Is there a complete gap above band 4 of a rectangular lattice with plane group p2gg?

An atom in the infinite continuum has H = −∇² + V with

V = −2 cos x cos y − 1.5 sin x sin 2y.

The coordinates are the phases bᵢ·r of the cell's reciprocal basis, so ∇² = ∂x² + 1.5∂y², with energies in units of ħ²b₁²/2m. Reciprocal vectors G = (h, j) have integer entries, and |G|² = h² + 1.5j². Bound Δ = min E₅(k) − max E₄(k), over the whole Brillouin zone of the primitive cell.

Bounds are rounded outwards (lower ones down, upper ones up), and squared distances are rounded up. Percentages and bounds on Δ come from the printed numbers, unless marked “before rounding” or “by slope”.

Term by term V ≥ −(2×1 + 1.5×1) = −3.5, and subdividing the cell proves V ≥ v = −2.17. Treated as separate oscillators (uncertified), the wells give Δ ≈ 1.7.

well at (in units of π) | per primitive cell | V | curvatures κ | quanta √(2κ) | lowest level
(0.21, 0.18) | 4 | −2.17 | 1.39, 7.77 | 1.67, 3.94 | 0.64

Symmetry and time reversal leave 1/4 of the zone, a quadrilateral with corners Γ = (0, 0), X = (1/2, 0), Y = (0, 1/2) and S = (1/2, 1/2), where |k|² ≤ 5/8. Plane waves up to a cutoff give upper bounds. On the rest H(k) ≥ d(G) = (|G| − |k|max)² − 2.17. If every d exceeds 2.4, subtracting Σ V|G⟩⟨G|V/(d − 2.4) over them (Schur) gives a lower matrix, whose levels below 2.4 are lower bounds at every k. Where a coarse search puts the edges, the two matrices give:

G² up to | waves | least d | E₄ at (3/10, 0) | E₅ at (0, 2/5)
4 | 11 | (√5.5 − 0.791)² − 2.17 ≈ 0.2 | ≤ 1.265, no lower bound | ≤ 1.564, no lower bound
9 | 23 | (√10 − 0.791)² − 2.17 ≈ 3.5 | [0.995, 1.171] | [1.310, 1.454]
17.5 | 51 | (√22 − 0.791)² − 2.17 ≈ 13.0 | [1.13236, 1.13290] | [1.42414, 1.42463]
38.5 | 103 | (√40 − 0.791)² − 2.17 ≈ 28.5 | [1.132585, 1.132593] | [1.424346, 1.424354]

With 103 waves, the symmetry points and corners show that Δ ≤ 1.43 − 1.122 = 0.308:

k | levels for V = 0 | lower bands, roughly | E₄ | E₅
Γ | 0, 1 (×2), 3/2 (×2) | −0.44, 0.06, 0.74 | [1.122, 1.123] | [1.829, 1.830]
X | 1/4 (×2), 7/4 (×4) | −0.26, −0.26, 1.08 | [1.080, 1.081] | [1.752, 1.753]
Y | 3/8 (×2), 11/8 (×4) | −0.21, −0.21, 1.00 | [1.002, 1.003] | [1.429, 1.430]
S | 5/8 (×4), 21/8 (×4) | −0.18, −0.18, 0.72 | [0.724, 0.725] | [2.323, 2.324]

In between, use that H(k) − |k|² is affine in k. Cut the domain into six cells and freeze the four lowest states of each centre. Their top Ritz value is at least E₄ and convex in k, so the corners prove E₄ ≤ 1.249:

corners | top Ritz value there
Γ, (0, 1/4), (1/4, 1/4) | 1.241, 1.112, 1.232
Γ, X, (1/4, 1/4) | 1.249, 1.239, 1.213
(0, 1/4), Y, (1/4, 1/4) | 1.146, 1.124, 1.142
(1/4, 1/4), Y, S | 1.114, 1.142, 0.785
(1/4, 1/4), X, (1/2, 1/4) | 1.098, 1.230, 0.925
(1/4, 1/4), (1/2, 1/4), S | 1.119, 0.892, 0.753

For E₅, cut the domain afresh, and in each cell add to the lower matrix a large multiple of the projector on the centre's four lowest states. That has rank four, so the least eigenvalue μ is still at most E₅. For any point c, μ − |k − c|² is concave in k, so its least value at the corners bounds the whole cell. With rounded entries this gives E₅ ≥ 1.316:

corners | μ there | c | squared distance to c | least difference
Γ, (0, 1/4), (1/4, 1/4) | 1.802, 1.562, 1.389 | (1/4, 1/4) | 0.157, 0.063, 0 | 1.389
Γ, X, S | 1.451, 1.578, 1.929 | (0.12, 0.02) | 0.015, 0.145, 0.490 | 1.433
(0, 1/4), Y, (1/4, 1/4) | 1.516, 1.316, 1.513 | Y | 0.094, 0, 0.157 | 1.316
(1/8, 3/8), Y, (1/4, 1/2) | 1.443, 1.347, 1.699 | Y | 0.040, 0, 0.063 | 1.347
(1/4, 1/4), (1/8, 3/8), (1/4, 1/2) | 1.555, 1.437, 1.713 | (1/8, 3/8) | 0.040, 0, 0.040 | 1.437
(1/4, 1/4), (1/4, 1/2), S | 1.494, 1.741, 2.299 | (1/4, 1/4) | 0, 0.094, 0.157 | 1.494

Conversely, E₄ ≥ 1.132954 at about (0.277, 0) and E₅ ≤ 1.414530 at about (0, 0.444), both found by the bisection below, so Δ ≤ 0.281576. The slack is the distance to that, as a share of its size. Now bisect the worst cell repeatedly, each half keeping its parent's bound if that is better. Here the corner values and distances aren't rounded. For comparison, the last column uses only that √(E + 2.17) has slope at most 1 in k, with at least as many cells.

cells | max E₄ ≤ | min E₅ ≥ | Δ ≥ | slack | time | Δ ≥, by slope
2 + 2 | 1.688 | 1.266 | −0.422 | 250% | 22 ms | −2.864
6 + 6 | 1.249 | 1.316 | 0.067 | 76% | 87 ms | −1.490
24 + 24 | 1.153 | 1.412 | 0.259 | 8.0% | 0.4 s | −0.524
100 + 100 | 1.1340 | 1.4145 | 0.2805 | 0.38% | 1.4 s | −0.020
400 + 100 | 1.132964 | 1.414522 | 0.281558 | 0.0064% | 3.0 s | 0.171

So 0.281558 ≤ Δ ≤ 0.281576, and the gap is complete. Before rounding, the cutoff's uncertainty in the two levels behind the upper bound makes up 87% of this interval. Discarding the cells whose bounds rule them out puts the maximum within 0.040 of (0.277, 0) and the minimum within 0.013 of (0, 0.444), up to symmetry, so the gap is indirect. The symmetry points and corners alone overestimate Δ by at least 1.429 − 1.123 − 0.2816 = 0.0244. The oscillator estimate is about 6.0 times the gap.

The same proof at other depths gives:

V scaled by | max E₄ | min E₅ | Δ
0.25 | [1.639, 1.640] | [1.377, 1.380] | [−0.263, −0.259]
0.5 | [1.485, 1.486] | [1.390, 1.391] | [−0.096, −0.094]
0.75 | [1.318, 1.319] | [1.405, 1.407] | [0.086, 0.089]
1 | [1.132954, 1.132964] | [1.414522, 1.414530] | [0.281558, 0.281576]

The gap opens between 0.5 and 0.75 times this depth.